Squares of spin sums for a Heisenberg magnet on a graph of six sites and nine bonds

Site i has spin sᵢ and spin vector Sᵢ (ħ = 1). Enclose the lowest eigenvalue E₀ of
  (a) H = 2S₁·S₂ + 2S₁·S₃ + S₁·S₄ + 2S₂·S₅ + 2S₃·S₄ + 2S₃·S₆ + S₄·S₅ + 2S₄·S₆ + 2S₅·S₆, with all spins 5/2
  (b) H = 3S₁·S₂ + 2S₁·S₃ + S₁·S₄ + 3S₂·S₅ + 2S₃·S₄ + 3S₃·S₆ + S₄·S₅ + 2S₄·S₆ + 2S₅·S₆, with all spins 7/2
  (c) H = S₁·S₂ + S₁·S₃ + S₁·S₄ + S₂·S₅ + S₃·S₄ + S₃·S₆ + S₄·S₅ + S₄·S₆ + S₅·S₆, with all spins 2

Bounds are rounded outwards (lower ones down, upper ones up). Percentages come from the rounded numbers as printed, and those for product states are rounded up.

(a) Each Sᵢ² is a number, so any diagonal may be added to the matrix of couplings. The diagonal (3, 4, 3, 2, 3, 4) makes it positive semidefinite:
  2H + 3S₁² + 4S₂² + 3S₃² + 2S₄² + 3S₅² + 4S₆² = (S₁ + 2S₂ + S₅)² + (1/2)(2S₁ + 2S₃ + S₄ − S₅)² + (S₃ + S₄ + S₅ + 2S₆)² + (1/2)(S₄ + S₅)².
So E₀ ≥ −[3·(35/4) + 4·(35/4) + 3·(35/4) + 2·(35/4) + 3·(35/4) + 4·(35/4)]/2 = −665/8 = −83.125. Not every square can vanish:
  (S₁ + 2S₂ + S₅)² ≥ 5. With A = S₁ + S₅ and B = S₂ it equals 2(A + B)² − A² + 2B², which is least when A + B, A and B have the spins 3/2, 4 and 5/2.
  (S₃ + S₄ + S₅ + 2S₆)² ≥ 19/4. With A = S₃ + S₄ + S₅ and B = S₆ it equals 2(A + B)² − A² + 2B², which is least when the spins are 2, 9/2 and 5/2.
This adds [5 + 19/4]/2, and E₀ ≥ −313/4 = −78.25.

For an upper bound, take coherent spins in a plane, with sites 1 to 6 at 0°, 210°, 120°, 210°, 60°, 300°. Each bond gives its coupling times sᵢsⱼ times a cosine. Leaving out any zeros, ⟨H⟩ = (25/2)·(−√3/2) + (25/2)·(−1/2) + (25/4)·(−√3/2) + (25/2)·(−√3/2) + (25/2)·(−1) + (25/4)·(−√3/2) + (25/2)·(−1/2) = −25 − 75√3/4 ≤ −57.4759. For classical vectors of lengths sᵢ the same identity gives H ≥ −475/8, so no product state is more than 3.4% deeper.

To do better, take the state with
  S₂ + S₄ (spin 5) and S₁ + S₅ (spin 5) coupled to spin 0, with scalar product −30
  the singlet S₃·S₆ = −35/4
In a group of sites at its largest spin p, Sᵢ acts as sᵢ/p times the group's spin, and an inner bond gives sᵢsⱼ. A bond between separate factors of the state gives ⟨Sᵢᶻ⟩⟨Sⱼᶻ⟩. This gives ⟨H⟩ = 2·(−15/2) − 15/2 + 2·(−15/2) + 2·(−35/4) − 15/2 = −125/2 = −62.5.

Hence −78.25 ≤ E₀ ≤ −62.5, a gap of 25% of the trial energy's depth below the spectrum's mean (at 0).

(b) The diagonal (4, 6, 4, 2, 4, 4) makes the couplings positive semidefinite:
  2H + 4S₁² + 6S₂² + 4S₃² + 2S₄² + 4S₅² + 4S₆² = (3/2)(S₁ + 2S₂ + S₅)² + (1/4)(2S₁ + 4S₃ + 2S₄ + 3S₆)² + (3/2)(S₁ − S₅ − S₆)² + (1/4)(2S₄ + 2S₅ + S₆)².
So E₀ ≥ −[4·(63/4) + 6·(63/4) + 4·(63/4) + 2·(63/4) + 4·(63/4) + 4·(63/4)]/2 = −189. Also
  (S₁ + 2S₂ + S₅)² ≥ 7. With A = S₁ + S₅ and B = S₂ it equals 2(A + B)² − A² + 2B², which is least when the spins are 5/2, 6 and 7/2.
  (S₁ − S₅ − S₆)² ≥ 27/4. With A = S₁ and B = S₅ + S₆ it equals −(A + B)² + 2A² + 2B², which is least when the spins are 13/2, 7/2 and 3.
  (2S₄ + 2S₅ + S₆)² ≥ 15/4. With A = S₄ + S₅ and B = S₆ it equals 2(A + B)² + 2A² − B², which is least when the spins are 3/2, 2 and 7/2.
This adds [(3/2)·7 + (3/2)·(27/4) + (1/4)·(15/4)]/2, and E₀ ≥ −5703/32 ≥ −178.2188.

For an upper bound, take coherent spins in a plane, with sites 1 to 6 at 0°, 210°, 120°, 210°, 60°, 300°. Then ⟨H⟩ = (147/4)·(−√3/2) + (49/2)·(−1/2) + (49/4)·(−√3/2) + (147/4)·(−√3/2) + (147/4)·(−1) + (49/4)·(−√3/2) + (49/2)·(−1/2) = −245/4 − 49√3 ≤ −146.1204. For classical vectors the same identity gives H ≥ −147, so no product state is more than 0.7% deeper.

To do better, take the state with
  S₂ + S₄ (spin 7) and S₁ + S₅ (spin 7) coupled to spin 0, with scalar product −56
  the singlet S₃·S₆ = −63/4
This gives ⟨H⟩ = 3·(−14) − 14 + 3·(−14) + 3·(−63/4) − 14 = −637/4 = −159.25.

Hence −178.2188 ≤ E₀ ≤ −159.25, a gap of 12% of the trial energy's depth below the spectrum's mean (at 0).

(c) The diagonal (2, 2, 3/2, 2, 2, 3/2) makes the couplings positive semidefinite:
  2H + 2S₁² + 2S₂² + (3/2)S₃² + 2S₄² + 2S₅² + (3/2)S₆² = (1/2)(S₁ + 2S₂ + S₅)² + (1/6)(3S₁ + 2S₃ + 2S₄ − S₅)² + (1/6)(2S₃ + 2S₄ + 2S₅ + 3S₆)² + (1/6)(S₃ − 2S₄ − 2S₅)².
So E₀ ≥ −[2·6 + 2·6 + (3/2)·6 + 2·6 + 2·6 + (3/2)·6]/2 = −33. Also
  (S₁ + 2S₂ + S₅)² ≥ 4. With A = S₁ + S₅ and B = S₂ it equals 2(A + B)² − A² + 2B², which is least when the spins are 1, 3 and 2.
  (2S₃ + 2S₄ + 2S₅ + 3S₆)² ≥ 6. With A = S₃ + S₄ + S₅ and B = S₆ it equals 6(A + B)² − 2A² + 3B², which is least when the spins are 0, 2 and 2.
  (S₃ − 2S₄ − 2S₅)² ≥ 6. With A = S₃ and B = S₄ + S₅ it equals −2(A + B)² + 3A² + 6B², which is least when the spins are 2, 2 and 0.
This adds [(1/2)·4 + (1/6)·6 + (1/6)·6]/2, and E₀ ≥ −31.

For an upper bound, take coherent spins in a plane, with sites 1 to 6 at 0°, 210°, 120°, 210°, 60°, 300°. Then ⟨H⟩ = 4·(−√3/2) + 4·(−1/2) + 4·(−√3/2) + 4·(−√3/2) + 4·(−1) + 4·(−√3/2) + 4·(−1/2) = −8 − 8√3 ≤ −21.8564. For classical vectors the same identity gives H ≥ −22, so no product state is more than 0.7% deeper.

To do better, take the state with
  S₂ + S₄ (spin 4) and S₁ + S₅ (spin 4) coupled to spin 0, with scalar product −20
  the singlet S₃·S₆ = −6
This gives ⟨H⟩ = −5 − 5 − 5 − 6 − 5 = −26.

Hence −31 ≤ E₀ ≤ −26, a gap of 19% of the trial energy's depth below the spectrum's mean (at 0). Numerically (uncertified) E₀ ≈ −27.7747, so the lower bound has 65% of the slack.